Ground-state conditions on ⟨X⟩ for the transverse-field Ising antiferromagnet on a partly bond-decorated Union Jack lattice, J = (1, 1, 1), h = 4

Spins 1/2 with Pauli matrices X, Y, Z sit on the infinite Union Jack lattice with an extra site on each bond of one kind. Its 2D cell has six sites (A, B, C1 to C4), and A(1,0) is A shifted by (1,0) cells. Each cell's ten bonds form three symmetry classes:
class 1, J₁ = 1: A–A(1,0), A–A(0,1) (original bonds, making a connected net)
class 2, J₂ = 1: A–C1, A–C2, A–C3, A–C4(1,−1) (making four-arm stars)
class 3, J₃ = 1: B–C1, B–C2(0,1), B–C3(−1,0), B–C4 (making four-arm stars)
H = Σ J ZᵢZⱼ − h Σ Xᵢ counts each bond once, with h = 4. Bound x(A), the mean of ⟨X⟩ over the A sites, from both sides, for every periodic state that has the least energy per site, e.

Bounds and ranges are rounded outwards (lower ends down, upper ends up). Widths and percentages come from the printed numbers.

Let z₁, z₂, z₃ be the means of ⟨ZZ⟩ over each class and x(A), x(B), x(C) those of ⟨X⟩ over each letter's sites. Then e = (1/3)z₁ + (2/3)z₂ + (2/3)z₃ − (2/3)x(A) − (2/3)x(B) − (8/3)x(C). A ground state is stationary, ⟨[H, O]⟩ = 0 for any local O. It is also stable, ⟨P†[H, P]⟩ ≥ 0, as no local operator P can lower its energy (Bratteli–Kishimoto–Robinson). Both conditions are linear in the state, so they survive averaging over symmetries.

Call A site 0 and its neighbours A(1,0), A(−1,0), A(0,1), A(0,−1), C1, C2, C3, C4(1,−1) sites 1 to 8. Then
  [H, Z₀]/2i = 4Y₀
  [H, Y₀]/2i = −4Z₀ − X₀Z₁ − X₀Z₂ − X₀Z₃ − X₀Z₄ − X₀Z₅ − X₀Z₆ − X₀Z₇ − X₀Z₈
For P = aZ₀ + ibY₀, stability reads a²(4x(A)) + 2ab(4) + b²(4x(A) − 4z₁ − 4z₂) ≥ 0 for all real a and b. So x(A) > 0 and, since |⟨ZZ⟩| ≤ 1, the determinant gives 4x(A)² + 8x(A) ≥ 4. That alone proves x(A) ≥ 0.414.
Stationarity of Y₀Z₁, with equivalent strings merged, is
  −x(A) + 4⟨Y₀Y₁⟩ − 4z₁ − ⟨X₀Z₁Z₂⟩ − 2⟨X₀Z₁Z₃⟩ − 2⟨X₀Z₁Z₅⟩ − 2⟨X₀Z₁Z₇⟩ = 0.

Any state bounds e from above. These repeat a unit along the given cell vectors, perhaps with commuting or disjoint gates on top, so that interval arithmetic can evaluate them on the infinite lattice.
optimized unit | repeated by | e ≤
twelve unentangled spins | (1,1) (1,−1) | −4.0165
six spins with 10 commuting gates exp(−iθSᶻSᶻ), one a bond, in local axes | (1,0) (0,1) | −4.0997
one 16-site, one 5-site and one 3-site cluster | (2,0) (0,2) | −4.0712
one 16-site, one 5-site and one 3-site cluster joined by three 4-site and two 3-site gates | (2,0) (0,2) | −4.0943

The matrix ⟨P†Q⟩ over any list of operators is positive semidefinite in every state. A ground state averaged over symmetries keeps its energy, so entries can be equated under translations and 8 point operations, and many vanish or coincide by spin symmetries and time reversal. Optimizing over the remaining entries, or moments, is a semidefinite program, whose dual certificate is verified in interval arithmetic. Lists are centred on A, B and C1, with 1 included, and reach is the sum of an operator's sites' distances from the centre, in bonds. This positivity uses X, Y, Z to reach 2 (111+27+39); H's own bond strings to reach 6 (128+36+50); other Pauli strings on bonds to reach 1 (64+32+16). Stability uses X, Y, Z to reach 1 (27+15+9); bond strings to reach 1 (72+36+18). The equations come from those short products O of two listed operators whose commutator needs no new moment. Each row minimizes and maximizes x(A), and also e where no trial energy is assumed.
row | constraints | moments | equations | x(A) | width, of the possible 2 | e | seconds for x(A)
1 | positivity, and e at most the unentangled state's | 1177 | 0 | 0.445 to 1.000 | 28% | ≥ −4.1117 | 4
2 | positivity, and e at most the best trial state's | 1177 | 0 | 0.762 to 0.972 | 11% | ≥ −4.1117 | 4
3 | positivity and stationarity, with no trial state | 1177 | 18 | −0.971 to 0.971 | 97% | −4.1115 to 4.1156 | 4
4 | row 3, and stability for P on one site | 1177 | 18 | 0.725 to 0.948 | 11% | −4.1115 to −4.0044 | 5
5 | row 3, and stability for sums of one-site operators | 1177 | 18 | 0.783 to 0.943 | 8.0% | −4.1115 to −4.0847 | 5
6 | row 5, with bond strings in those sums | 1434 | 60 | 0.852 to 0.941 | 4.5% | −4.1114 to −4.1012 | 8
7 | row 6 without stationarity | 1434 | 0 | 0.831 to 0.945 | 5.7% | −4.1116 to −4.1005 | 8
8 | row 6, and e at most the best trial state's | 1434 | 60 | 0.852 to 0.941 | 4.5% | ≥ −4.1114 | 8
9 | row 8 with longer lists | 3419 | 319 | 0.870 to 0.934 | 3.2% | ≥ −4.1093 | 72

Row 9 takes X, Y, Z to reach 3 (267+87+114) for positivity and X, Y, Z to reach 2 (111+27+39) for stability. The trial energy alone (row 2) leaves a window of 0.21, stability and stationarity alone (row 6) leave 0.089, and together (row 8) they leave 0.089. With no wavefunction at all, the conditions prove e ≤ −4.1012, which beats every trial state here.

The rows' certificates aren't printed. Row 9 gives the best lower bound on e, and row 6 the best upper one. So −4.1093 ≤ e ≤ −4.1012, which is 0.0847 to 0.0928 below the unentangled state's −4.0165.
The result is 0.870 ≤ x(A) ≤ 0.934, from row 9. The unentangled state has 0.802, which is ruled out, and the best trial state has 0.948, which is ruled out. Row 8 also bounds other symmetry-averaged means:
mean | proved range
z₁ | −0.289 to −0.114
z₂ | −0.146 to −0.128
z₃ | −0.128 to −0.123
ZZ on A–B (2 steps apart) | 0.005 to 0.021
ZZ on A–C1(1,0) (2 steps apart) | 0.015 to 0.065
ZZ on A–C4 (3 steps apart) | −0.067 to 0.007

At other fields, row 6 needs no trial state to give:
h | x(A) | e | width of e's range, relative to its lower end
1 | 0.168 to 0.732 | −1.5618 to −1.2363 | 21%
2 | 0.385 to 0.840 | −2.2963 to −2.1720 | 5.4%
3 | 0.634 to 0.907 | −3.1672 to −3.1294 | 1.2%
5 | 0.940 to 0.961 | −5.0862 to −5.0826 | 0.071%
6 | 0.966 to 0.973 | −6.0709 to −6.0693 | 0.026%
8 | 0.983 to 0.985 | −8.0527 to −8.0521 | 0.0075%